A particle in a floor plan of ten rectangles

· · · A B ·
· · C D E F
G H I J · ·

The columns are 3, 1, 2, 1, 4 and 2 wide, and the rows, from the top, 3, 4 and 1 high. Bound the lowest eigenvalue λ of the continuum −∇² in the lettered region, with ψ = 0 on its walls. Is the five-point finite-difference eigenvalue a bound here?

Bounds are rounded outwards (lower ones down, upper ones up). Gaps and percentages come from the printed bounds.

Enlarging the region lowers λ, so the enclosing 13×8 box gives λ ≥ π²(1/169 + 1/64) ≥ 0.2126. Rounding it into a disc of the same area 58 also lowers it (Faber–Krahn), so λ ≥ 2.4048²π/58 ≥ 0.3132. Along a wall-to-wall chord of length ℓ, the kinetic energy is at least π²/ℓ² per unit probability. Summed over the axis-parallel chords through a point, 1/ℓ² is 1/81 + 1/64 = 145/5184 in D; 1/81 + 1/49 = 130/3969 in E; 1/64 + 1/49 = 113/3136 in J; 1/81 + 1/25 = 106/2025 in C; 1/64 + 1/25 = 89/1600 in A; 1/49 + 1/25 = 74/1225 in B and I; and no less in F, G and H. So λ ≥ 145π²/5184 ≥ 0.2760.

The inscribed 5×7 rectangle ABDE gives λ ≤ 74π²/1225 ≤ 0.5963. A better trial state mixes the normalized ground states of three rectangles, each extended by zero: u₁ on ABDE (5×7, level 0.5963), u₂ on CDEF (9×4, level 0.7387) and u₃ on CDIJ (3×5, level 1.492). Where they overlap, (∫uᵢuⱼ, ∫∇uᵢ·∇uⱼ) is (0.614, 0.199) for u₁u₂; (0.0320, −0.156) for u₁u₃; (0.332, 0.172) for u₂u₃. These are rounded to the safe side, and ψ = 10u₁ + 5u₂ + 2u₃ has ∫ψ² ≥ 198.32 and ∫|∇ψ|² ≤ 101.1655, so λ ≤ 0.5102.

Hersch's method gives each shared edge its own number p, and adds p∫ψ² over that edge to the energy on one side and −p∫ψ² on the other, which changes nothing in total. Each rectangle then separates into intervals with these Robin coefficients at their ends (∞ at walls), and λ is at least the lowest rectangle's level. The table gives each interval's two coefficients and its ground state, with rounded constants and coordinates measured within the rectangle, and adds up the exact levels, each rounded down.

rectangle | x ends: ground state | y ends: ground state | level ≥
A | (∞, −0.74): sin(0.861x) | (−0.6, ∞): sinh(0.560(3−y)) | 0.740 − 0.314 = 0.426
B | (0.74, ∞): sin(0.613(4−x)) | (−0.29, ∞): sin(0.205(3−y)) | 0.375 + 0.042 = 0.417
C | (∞, −0.49): sin(0.122x) | (0.99, ∞): sin(0.642(4−y)) | 0.014 + 0.411 = 0.425
D | (0.49, −0.22): cos(0.386x − 0.90) | (1.64, 0.6): sin(0.527y + 0.31) | 0.148 + 0.278 = 0.426
E | (0.22, 0.62): sin(0.384(4−x) + 0.55) | (∞, 0.29): sin(0.520y) | 0.147 + 0.270 = 0.417
F | (−0.62, ∞): sinh(0.435(2−x)) | (∞, ∞): sin(πy/4) | −0.189 + 0.616 = 0.427
G | (∞, −3.07): sinh(3.07x) | (∞, ∞): sin(πy) | −9.425 + 9.869 = 0.444
H | (3.07, −3.07): exp(3.07x) | (∞, ∞): sin(πy) | −9.425 + 9.869 = 0.444
I | (3.07, −0.07): sin(0.629x + 0.20) | (∞, −0.99): sin(0.173y) | 0.395 + 0.029 = 0.424
J | (0.07, ∞): sin(1.61(1−x)) | (∞, −1.64): sinh(1.48y) | 2.605 − 2.184 = 0.421

Hence λ ≥ 0.417, set by B and E. Subdividing tightens this. Each row below uses the optimal p on its grid for the lower bound, and Rayleigh–Ritz with piecewise biquadratic functions for the upper one. Graded parts grow as 1:3:5:… from both ends.

parts per side | numbers p | functions | lower | upper | gap/upper | time
1 | 11 | 23 | 0.419 | 0.466 | 10% | 8 ms
2 equal | 62 | 125 | 0.431 | 0.458 | 5.9% | 20 ms
4 equal | 284 | 569 | 0.441 | 0.455 | 3.1% | 30 ms
8 equal | 1208 | 2417 | 0.4475 | 0.4533 | 1.3% | 80 ms
8 graded | 1208 | 2417 | 0.4500 | 0.4527 | 0.60% | 0.1 s
16 graded | 4976 | 9953 | 0.45180 | 0.45259 | 0.17% | 0.5 s

The certificate's 0.417 closes 74% of the gap between Faber–Krahn's 0.3132 and the upper bound 0.45259.

On a box, the five-point Laplacian always underestimates λ. On this region it gives, in floating point:

spacing | inner points | eigenvalue | verdict
1/2 | 191 | 0.45915 | too high
1/3 | 460 | 0.45677 | too high
1/4 | 845 | 0.45557 | too high
1/6 | 1963 | 0.45440 | too high
1/8 | 3545 | 0.45385 | too high
1/12 | 8101 | 0.45333 | too high
1/16 | 14513 | 0.45310 | too high

So it is not a lower bound here.